Two-electron density-matrix bounds for MgH₃⁻ with Mg–H1 at 2.2 Å, (6e, 7o)

The model geometry is planar D3h, with these bond lengths in Å: each Mg–H 1.81. From there Mg–H1 is set to 2.2 Å, the pieces moving rigidly. H is the Coulomb Hamiltonian of 6 electrons in the 7 natural orbitals of a ¹A₁ CASSCF/cc-pVDZ solution, with 5 inner orbitals (3 a₁, 1 b₁, 1 b₂) kept full. This finite model is defined by its integrals in double precision, and its lower bounds say nothing about the continuum.

Orbitals (C2v labels; main atomic weights; outer means beyond the valence shells):
1 (a₁): σ(Mg–H2, Mg–H3); H2/H3 1s 55%, Mg 3s 40%
2 (b₂): σ(Mg–H2, Mg–H3); H2/H3 1s 87%, Mg 3p 12%
3 (a₁): σ(Mg–H1); H1 1s 73%, Mg 3p 12%
4 (a₁): σ*(Mg–H); Mg 3s 46%, H1 1s 21%
5 (a₁): on Mg; Mg 3p 66%, H2/H3 1s 13%, non-valence 12%
6 (b₂): on Mg; Mg 3p 75%, H2/H3 1s 12%, non-valence 13%
7 (b₁): partly outer

The determinant Φ with occupations |2220000⟩ lies at −201.2930 hartree. E is H's lowest singlet eigenvalue, in millihartree (mEh) from there, and −E will be called the correlation energy. How closely does each positivity condition bound E, and what does it forbid?

Energy bounds are rounded outwards (lower ones down, upper ones up). The gaps and percentages that follow come from the printed numbers, and are rounded down where marked ≥.

⟨H⟩ is linear in the one- and two-electron density matrices (the moments), so its minimum under conditions that every state obeys is a lower bound, here certified in interval arithmetic. The minimizing moments are called the optimum. With annihilators a, occupations n = a†a and their total N, ⟨B†B⟩ ≥ 0 for any linear combination B of monomials aa (D), a†a† (Q) or a†a (G). For aaa (T1) or a†aa (T2), the three-electron terms cancel in ⟨B†B + BB†⟩ ≥ 0. The moments are spin-invariant, and obey the sum rules ⟨X(N − 6)⟩ = ⟨XS_z⟩ = 0 for X = 1 or a†a. So the 6 electrons form 6 singlet and 9 triplet pairs, and the 8 holes 10 and 18. The 245 distinct moments fill blocks of these sizes.
operators | A₁ | A₂ | B₁ | B₂
D, Q, spin 0 | 14 | 2 | 4 | 8
D, Q, spin 1 | 7 | 2 | 4 | 8
G, spin 0 | 21 | 4 | 8 | 16
G, spin 1 | 21 | 4 | 8 | 16
T1, spin 1/2 | 40 | 16 | 20 | 36
T1, spin 3/2 | 8 | 8 | 7 | 12
T2, spin 1/2 | 124 | 48 | 61 | 110
T2, spin 3/2 | 48 | 24 | 27 | 48

H couples Φ by V = 88 mEh to a function with occupations |2202000⟩ that lies Δ = 851 above it, so those two alone reach about Δ/2 − √(V² + Δ²/4) = −9.0. Full CI (152 ¹A₁ functions) gives a state Ψ with the leading weights |2220000⟩ 0.953, |2202000⟩ 0.012, |1121010⟩ 0.0051, |1120110⟩ 0.0051, |2201100⟩ 0.0049, |2021100⟩ 0.0030 and occupations 1.977, 1.969, 1.958, 0.047, 0.025, 0.021, 0.002. Ψ proves E ≤ −48.4720 and is numerically exact, so a lower bound's gap to that is its own slack. Among cheaper upper bounds, CISD (35 functions) gives −47.01, CISDT (80 functions) gives −47.14 and CISDTQ (130 functions) gives −48.4605.

In the ladder, Pauli caps each spin orbital at one electron. An eigenvalue is the least value of a condition's mean square over B with coefficients of norm 1, and the last column has those below −10⁻⁵ of the next two conditions, at each optimum.
conditions | E ≥ | gap | gap over −E | seconds | eigenvalues
D | −1241 | 1192.528 | 2460% | 0.05 | Q −2.0, G −5.9
D+Pauli | −1181 | 1132.528 | 2336% | 0.06 | Q −1.0, G −1.5
DQ | −66.93 | 18.458 | 38% | 0.08 | G −0.054, T1 −0.033
DG | −50.285 | 1.813 | 3.7% | 0.1 | Q −0.014, T1 −0.014
DQG | −49.567 | 1.095 | 2.3% | 0.2 | T1 −0.0040, T2 −0.010
DQG+T1 | −48.691 | 0.219 | 0.45% | 0.3 | T2 −0.00034
DQG+T2 | −48.4816 | 0.0096 | 0.020% | 1.1 | –
DQG+T1+T2 | −48.4813 | 0.0093 | 0.019% | 1.4 | –

D alone lets orbital 2 [σ(Mg–H2, Mg–H3)] hold 2.83 electrons, and Pauli closes 5.0% of the D gap.

The D+Pauli optimum violates Q, for example on orbitals 1, 2 [σ(Mg–H2, Mg–H3)]. Take B₁ = a†₁↑a†₁↓ and B₂ = a†₂↑a†₂↓.
rounded mean of | Ψ | D+Pauli
B₁†B₁ = (1−n₁↑)(1−n₁↓) = 1 − n₁↑ − n₁↓ + n₁↑n₁↓ | 0.005 | 0.114
B₂†B₂ = (1−n₂↑)(1−n₂↓) = 1 − n₂↑ − n₂↓ + n₂↑n₂↓ | 0.009 | 0.031
B₁†B₂ = a₁↓a₁↑a†₂↑a†₂↓ = a†₂↑a†₂↓a₁↓a₁↑ | 0.006 | −0.824
In the last column the cross term's size exceeds the Cauchy–Schwarz limit √(0.114×0.031) = 0.059. For B = B₁ + B₂, ⟨B†B⟩ = 0.114 + 0.031 − 2×0.824 = −1.503, against 0.026 in Ψ. In all, Q closes 98% of the D+Pauli gap. Imposing this 2×2 block alone gives E ≥ −1088, or 8.3% of the gain from Q. All of Q on these 2 orbitals gives E ≥ −924, or 23% of that gain.

The DQ optimum violates G, for example on orbitals 1, 2 [σ(Mg–H2, Mg–H3)]. Take B₁ = a†₂↑a₁↓ and B₂ = a†₁↑a₂↓.
rounded mean of | Ψ | DQ
B₁†B₁ = n₁↓(1−n₂↑) = n₁↓ − n₁↓n₂↑ | 0.010 | 0.001
B₂†B₂ = (1−n₁↑)n₂↓ = n₂↓ − n₁↑n₂↓ | 0.006 | −0.003
B₁†B₂ = a†₁↓a₂↑a†₁↑a₂↓ = −a†₁↑a†₁↓a₂↓a₂↑ | −0.006 | −0.014
The last column's −0.003 for B₂ is already impossible, and the cross term makes it worse. For B = B₁ + B₂, ⟨B†B⟩ = 0.001 − 0.003 − 2×0.014 = −0.030, against 0.004 in Ψ. In all, G closes 94% of the DQ gap. Imposing this 2×2 block alone gives E ≥ −64.64, or 13% of the gain from G. All of G on these 2 orbitals gives E ≥ −62.24, or 27% of that gain.

The DG optimum violates Q, for example on orbitals 2 [σ(Mg–H2, Mg–H3)], 3 [σ(Mg–H1)], 4 [σ*(Mg–H)] and 6 [on Mg]. Take B₁ = a†₆↑a†₆↓, B₂ = a†₄↑a†₄↓, B₃ = a†₃↑a†₃↓ and B₄ = a†₂↑a†₂↓.
rounded mean of | Ψ | DG
B₁†B₁ = (1−n₆↑)(1−n₆↓) = 1 − n₆↑ − n₆↓ + n₆↑n₆↓ | 0.9834 | 0.9840
B₂†B₂ = (1−n₄↑)(1−n₄↓) = 1 − n₄↑ − n₄↓ + n₄↑n₄↓ | 0.9678 | 0.9671
B₃†B₃ = (1−n₃↑)(1−n₃↓) = 1 − n₃↑ − n₃↓ + n₃↑n₃↓ | 0.0184 | 0.0180
B₄†B₄ = (1−n₂↑)(1−n₂↓) = 1 − n₂↑ − n₂↓ + n₂↑n₂↓ | 0.0094 | 0.0097
B₁†B₂ = a₆↓a₆↑a†₄↑a†₄↓ = a†₄↑a†₄↓a₆↓a₆↑ | 0.0034 | 0.0053
B₁†B₃ = a₆↓a₆↑a†₃↑a†₃↓ = a†₃↑a†₃↓a₆↓a₆↑ | −0.0063 | −0.0254
B₁†B₄ = a₆↓a₆↑a†₂↑a†₂↓ = a†₂↑a†₂↓a₆↓a₆↑ | −0.0520 | −0.0549
B₂†B₃ = a₄↓a₄↑a†₃↑a†₃↓ = a†₃↑a†₃↓a₄↓a₄↑ | −0.1091 | −0.1085
B₂†B₄ = a₄↓a₄↑a†₂↑a†₂↓ = a†₂↑a†₂↓a₄↓a₄↑ | −0.0376 | −0.0316
B₃†B₄ = a₃↓a₃↑a†₂↑a†₂↓ = a†₂↑a†₂↓a₃↓a₃↑ | 0.0020 | −0.0044
For B = B₁ + B₂ + 8B₃ + 8B₄, the last column gives ⟨B†B⟩ = 0.9840 + 0.9671 + 64×0.0180 + 64×0.0097 + 2×0.0053 − 16×0.0254 − 16×0.0549 − 16×0.1085 − 16×0.0316 − 128×0.0044 = −0.3551, against 0.7132 in Ψ. In all, Q closes 40% of the DG gap. Imposing this 4×4 block alone gives E ≥ −50.283, or 0.3% of the gain from Q. All of Q on these 4 orbitals gives E ≥ −50.280, or 0.7% of that gain.

The DQG optimum violates T1, for example on orbitals 1, 2 [σ(Mg–H2, Mg–H3)], 3 [σ(Mg–H1)], 4 [σ*(Mg–H)] and 6 [on Mg]. Take B₁ = a₄↑a₃↑a₁↑ and B₂ = a₆↑a₃↑a₂↑ (braces are anticommutators).
rounded mean of | Ψ | DQG
{B₁†, B₁} = n₁↑n₃↑n₄↑ + (1−n₁↑)(1−n₃↑)(1−n₄↑) = 1 − n₁↑ − n₃↑ − n₄↑ + n₁↑n₃↑ + n₁↑n₄↑ + n₃↑n₄↑ | 0.0044 | 0.0058
{B₂†, B₂} = n₂↑n₃↑n₆↑ + (1−n₂↑)(1−n₃↑)(1−n₆↑) | 0.0040 | 0.0008
{B₁†, B₂} = [n₃↑ + (1−n₃↑)]a†₁↑a†₄↑a₆↑a₂↑ = a†₁↑a†₄↑a₆↑a₂↑ | −0.0042 | −0.0047
For B = B₁ + B₂, the last column gives ⟨B†B + BB†⟩ = 0.0058 + 0.0008 − 2×0.0047 = −0.0028, against 0.0000 in Ψ. In all, T1 closes 80% of the DQG gap. Imposing this 2×2 block alone gives E ≥ −49.536, or 3.5% of the gain from T1. All of T1 on these 5 orbitals gives E ≥ −49.445, or 14% of that gain.

The DQG optimum violates T2, for example on orbitals 4 [σ*(Mg–H)] and 5, 6 [on Mg]. For B = a†₆↓a₅↑a₄↑, {B†, B} = n₄↑n₅↑(1−n₆↓) + (1−n₄↑)(1−n₅↑)n₆↓ = n₆↓ + n₄↑n₅↑ − n₄↑n₆↓ − n₅↑n₆↓ has the mean 0.0043 in Ψ, but −0.0008 in that optimum. In all, T2 closes 99.1% of the DQG gap. Imposing this inequality alone gives E ≥ −49.565, or 0.2% of the gain from T2. All of T2 on these 3 orbitals gives E ≥ −49.469, or 9.0% of that gain.

The DQG+T1 optimum violates T2, for example on orbitals 1, 2 [σ(Mg–H2, Mg–H3)] and 3 [σ(Mg–H1)]. Take B₁ = a†₃↓a₂↑a₁↑, B₂ = a†₂↓a₃↑a₁↑ and B₃ = a†₁↓a₂↑a₁↑.
rounded mean of | Ψ | DQG+T1
{B₁†, B₁} = n₁↑n₂↑(1−n₃↓) + (1−n₁↑)(1−n₂↑)n₃↓ = n₃↓ + n₁↑n₂↑ − n₁↑n₃↓ − n₂↑n₃↓ | 0.018112 | 0.018072
{B₂†, B₂} = n₁↑(1−n₂↓)n₃↑ + (1−n₁↑)n₂↓(1−n₃↑) | 0.009217 | 0.009294
{B₃†, B₃} = n₁↑(1−n₁↓)n₂↑ + (1−n₁↑)n₁↓(1−n₂↑) | 0.001447 | 0.001308
{B₁†, B₂} = −[n₁↑ + (1−n₁↑)]a†₂↑a†₂↓a₃↓a₃↑ = −a†₂↑a†₂↓a₃↓a₃↑ | −0.001974 | −0.001952
{B₁†, B₃} = −[n₁↑n₂↑ − (1−n₁↑)(1−n₂↑)]a†₁↓a₃↓ = (1 − n₁↑ − n₂↑)a†₁↓a₃↓ | −0.003465 | −0.003477
{B₂†, B₃} = [n₁↑ + (1−n₁↑)]a†₁↓a†₃↑a₂↓a₂↑ = a†₁↓a†₃↑a₂↓a₂↑ | −0.002213 | −0.002158
For B = B₁ + B₂ + 4B₃, the last column gives ⟨B†B + BB†⟩ = 0.018072 + 0.009294 + 16×0.001308 − 2×0.001952 − 8×0.003477 − 8×0.002158 = −0.000690, against 0.001109 in Ψ. In all, T2 closes 96% of the DQG+T1 gap. Imposing this 3×3 block alone gives E ≥ −48.689, or 1.0% of the gain from T2. All of T2 on these 3 orbitals gives E ≥ −48.688, or 1.4% of that gain.

The optima's moments, here and above, are uncertified. In this selection, n with no arrow counts both spins, and S is an orbital's spin.
rounded mean of | Ψ | DQG+T1+T2 | DQG+T1 | DQG | DQ
n₁ | 1.977 | 1.977 | 1.977 | 1.975 | 1.975
n₂ | 1.969 | 1.969 | 1.969 | 1.968 | 1.968
n₃ | 1.958 | 1.958 | 1.958 | 1.958 | 1.966
n₄ | 0.047 | 0.047 | 0.048 | 0.047 | 0.035
n₅ | 0.025 | 0.025 | 0.025 | 0.026 | 0.025
n₆ | 0.021 | 0.021 | 0.021 | 0.022 | 0.022
n₇ | 0.002 | 0.002 | 0.002 | 0.003 | 0.009
a†₄↑a†₄↓a₃↓a₃↑ | −0.109 | −0.109 | −0.110 | −0.112 | −0.117
a†₆↑a†₆↓a₂↓a₂↑ | −0.052 | −0.052 | −0.053 | −0.054 | −0.083
a†₅↑a†₅↓a₂↓a₂↑ | −0.040 | −0.040 | −0.039 | −0.036 | −0.060
S₄·S₅ | −0.008 | −0.008 | −0.008 | −0.008 | −0.007
S₁·S₂ | −0.008 | −0.008 | −0.008 | −0.005 | −0.005

So −48.4813 ≤ E ≤ −48.4720. CISD provably holds at least 47.01/49.567 ≥ 94.8% of the correlation energy by DQG, and 47.01/48.4813 ≥ 96.9% by DQG+T1+T2.